Can H₁₁¹⁰⁺ as a centred pentagonal prism hold together at any size?

Nucleus 1 (charge 1) is at (0,0,0); nuclei 2–6 (charge 1) are at height z = 0.6a, 0.85a from the z axis, at azimuths 0°, 72°, …, 288°; nuclei 7–11 (charge 1) are at height z = −0.6a, 0.85a from the z axis, at azimuths 0°, 72°, …, 288°. They are held fixed. An electron in ℝ³, at distances r₁, …, r₁₁ from them, has H = −½Δ − 1/r₁ − … − 1/r₁₁ in atomic units. Does its ground energy E(a), plus the nuclear repulsion, ever fall below hydrogen's −0.5? If the charges are multiplied by t, below which t* does some size fall under the scaled atom's −0.5t²?

Bounds are rounded outwards (lower ones down, upper ones up), with coefficients of −1/a² rounded up and sizes after "up to" rounded down. The gap comes from the printed bounds.

The point group D₅h makes the sites within {2–11} equivalent. The repulsion is u/a with u = 10/0.999 + 10/1.04 + 5/1.2 + 10/1.56 + 10/1.62 + 10/2.01, which with exact distances is between 41.3 and 41.4. So H₁₁¹⁰⁺ can be bound only where B = a(−0.5 − E) exceeds u.

Large a. For any vector field F, ‖∇ψ + Fψ‖² ≥ 0 shows that E is above the least value of W = potential + ½div F − ½F². Take F radial, of size Z(1 − r²/(0.49a)²), within 0.49a of each nucleus Z, and zero elsewhere. There the other charges Z′, at distances xa, attract by at most Φ/a + Gr/a², with Φ = Σ Z′/x and G = Σ Z′/(x(x − 0.49)). So W ≥ −Z²/2 − Φ/a − Gr/a² + (Z²r²/2 − 2Zr)/(0.49a)². Minimizing over r leaves −Z²/2 − Φ/a − (2 + 0.2401G/Z)²/(0.4802a²). Outside, W is harmonic, and it jumps up on leaving a sphere, so it is no lower. With exact distances and Φ and G rounded up, E is above the least of these:
site 1: Φ = 10/1.04 ≈ 9.62 and G = 10/(1.04×0.550) ≈ 17.47, giving −0.5 − 9.62/a − 80/a²;
site 2: Φ = 2/0.999 + 1/1.04 + 1/1.2 + 2/1.56 + 2/1.62 + 2/2.01 ≈ 7.31 and G = 2/(0.999×0.509) + 1/(1.04×0.550) + 1/(1.2×0.71) + 2/(1.56×1.07) + 2/(1.62×1.13) + 2/(2.01×1.52) ≈ 9.8, giving −0.5 − 7.31/a − 39.5/a².

Small a. E rises with a (Lieb–Simon) from the united atom's −60.5, so B ≤ u up to a = 41.3/60 ≥ 0.68. Birman–Schwinger floors carry that on. They keep 2 shells of Sturmians a site, and overstate the attraction by giving all later shells the next one's strength, 1/3:
E(0.68) ≥ −13.6 covers a ≤ 41.3/13.1, so up to 3.1.
From 3.1 on, the large-a formula gives B ≤ 35.5 ≤ 41.3. So no size of this H₁₁¹⁰⁺ is bound. With 1 shell the steps only get to 2.3. It takes one step with 2 shells (10 ms) and one step with 3 shells (10 ms).

Charges times t, at size a/t, have t² times the energy and t³ times the repulsion, so t* = sup B/u. (Below it the cluster beats one atom and bare nuclei, though it may still break up in other ways.) The floors below use 16 shells, or where starred Neumann bracketing with a sphere around each nucleus. Between rows E rises, and a²E lies above its chord, being a minimum of functions linear in a. That gives a ceiling on B throughout the stretch from the row before. The last column, from Gaussians, is uncertified.
a | E ≥ | B ≤ | B ≤, throughout | B ≈
0.5 | −16.21 | 7.86 | 8.11 | 7.85
1 | −9.420 | 8.92 | 8.92 | 8.92
1.5 | −6.710 | 9.32 | 9.32 | 9.31
2 | −5.246 | 9.50 | 9.50 | 9.49
2.5 | −4.329 | 9.58 | 9.58 | 9.57
3 | −3.703 | 9.61 | 9.61 | 9.60
4 | −2.909 | 9.64 | 9.67 | 9.62
5 | −2.430 | 9.65 | 9.68 | 9.62
6 | −2.114 | 9.69 | 9.70 | 9.61
8 | −1.729 | 9.84 | 9.86 | 9.61
10 | −1.513 | 10.13 | 10.13 | 9.61
12 | −1.388 | 10.66 | 10.66 | 9.61
15 | −1.296 | 11.94 | 11.94 | 9.61
20 | −1.125* | 12.50 | 12.52 | 9.61
25 | −0.9830* | 12.08 | 12.51 | 9.61
30 | −0.8885* | 11.66 | 12.08 | 9.61
Beyond 30, the large-a formula gives B ≤ 12.29. As a → ∞, hydrogen's 1s orbital takes B to its Φ, at least 9.61. The ceiling 12.52 comes from 15 ≤ a ≤ 20. So 9.61/41.4 ≤ t* ≤ 12.52/41.3, or t* is in [0.232, 0.304], a gap of 31% of the lower end.